Completing the square for H₄³⁺ as an uneven chain

Nuclei 1–4, each of charge 1, are fixed on the z axis at 0, 1.2, 2 and 3.2. An electron in ℝ³, at distances r₁, …, r₄ from them, has H = −½Δ − 1/r₁ − 1/r₂ − 1/r₃ − 1/r₄ in atomic units. We bound its ground energy E from below by an inequality that holds point by point.

Bounds are rounded outwards (lower ones down, upper ones up). Gaps, and the percentages of them closed, come from the printed numbers.

For any real vector field F, ‖∇ψ + Fψ‖² ≥ 0 shows that E is at least the infimum of W = V + ½div F − ½|F|², V being H's potential. With unit vectors uᵢ pointing away from the nuclei, div uᵢ = 2/rᵢ. So F = u₁ + u₂ + u₃ + u₄ cancels V exactly, but reaches |F| = 4 far away and proves only E ≥ −8.

The point group D∞h makes the sites within {1,4} and {2,3} equivalent. The distances are
site | to 1 | to 2 | to 3 | to 4
1 | 0 | 1.2 | 2 | 3.2
2 | 1.2 | 0 | 0.8 | 2

Keep those cusps but let F = Σ fᵢuᵢ weaken with tᵢ = rᵢ/(rᵢ + 1.5). Then V + ½div F = Σ [(fᵢ − Zᵢ)/rᵢ + ½uᵢ·∇fᵢ], Zᵢ being the charges. Tuning the coefficients, and then searching among round ones nearby, gives
f₁ = 1 − 1.5t₁ − 4t₁² − t₁t₂ − 0.5t₁t₃ + t₁t₄,
f₂ = 1 − 2t₂ + 1.5t₂² + 2.5t₂t₁ + 2t₂t₃ + t₂t₄,
and the others by symmetry. Far away every t is 1, so Σ fᵢ = 2×(−5) + 2×6 = 2 and W = −2. At some nearer points, in floating point, with W from the two rounded columns before it:
point | all tᵢ | all fᵢ | V + ½div F | ½F² | W
centroid | 0.52 0.21 0.21 0.52 | −0.74 1.11 1.11 −0.74 | −2.402 | 0.000 | −2.402
midway 1–2 | 0.29 0.29 0.48 0.63 | 0.28 1.21 1.56 −1.78 | −2.177 | 0.262 | −2.439
midway 1–3 | 0.40 0.12 0.40 0.59 | −0.13 1.07 1.29 −1.34 | −1.993 | 0.654 | −2.647
1.5 beyond 1, seen from the centroid | 0.50 0.64 0.70 0.76 | −0.87 2.53 2.91 −2.83 | −0.987 | 1.511 | −2.498
1.5 beyond 2, seen from the centroid | 0.17 0.50 0.61 0.70 | 0.62 1.54 2.10 −2.49 | −1.312 | 1.571 | −2.883
At a nucleus W stays finite, but can depend on the direction of approach: −2.56 ± 0.16 at 1 and −2.95 ± 0.02 at 2. The lowest value that a search finds is −2.977, at nucleus 2. Points prove nothing between them, so interval arithmetic covers space, up to symmetry, with about 4000 boxes, and proves W ≥ −2.98 in all of them and beyond. Hence E ≥ −2.98.

W is concave in the coefficients, so tuning them is a convex problem. The proved floors below come from unrounded coefficients, tuned with a penalty on their size and a margin far away to spare boxes; the last column is the optimum without those, on sample points and uncertified. If ten million boxes give no proof, the penalty is raised, and the table counts only the last try. Gaps are measured from the top of −2.84886 ≤ E ≤ −2.84794, which 20 Sturmian shells give in 0.1 s.
terms in fᵢ | coefficients | E ≥ | gap/(−E) | boxes | time | optimum
tᵢ | 2 | −3.58 | 26% | 800 | 0.2 s | −3.57
up to tᵢ² | 4 | −3.23 | 13% | 900 | 0.2 s | −3.23
up to tᵢ⁴ | 8 | −3.06 | 7.4% | 100000 | 0.4 s | −3.04
up to tᵢ², tᵢtⱼ | 10 | −2.887 | 1.4% | 30000 | 0.4 s | −2.883
up to tᵢ³, tᵢtⱼ | 12 | −2.868 | 0.70% | 30000 | 0.4 s | −2.867
up to tᵢ⁴, tᵢtⱼ, tᵢ²tⱼ, tᵢtⱼ² | 26 | −2.8568 | 0.31% | 100000 | 1.0 s | −2.8506

From the optimum −3.23, two more powers of tᵢ close 50% of the gap, and the products tᵢtⱼ instead close 91%. Leaving out one product and its symmetric partners lowers the optimum −2.883 to −2.948 for t₁t₂ (1.2 apart), −2.948 for t₂t₃ (0.8 apart), −2.932 for t₁t₃ (2 apart) and −2.892 for t₁t₄ (3.2 apart).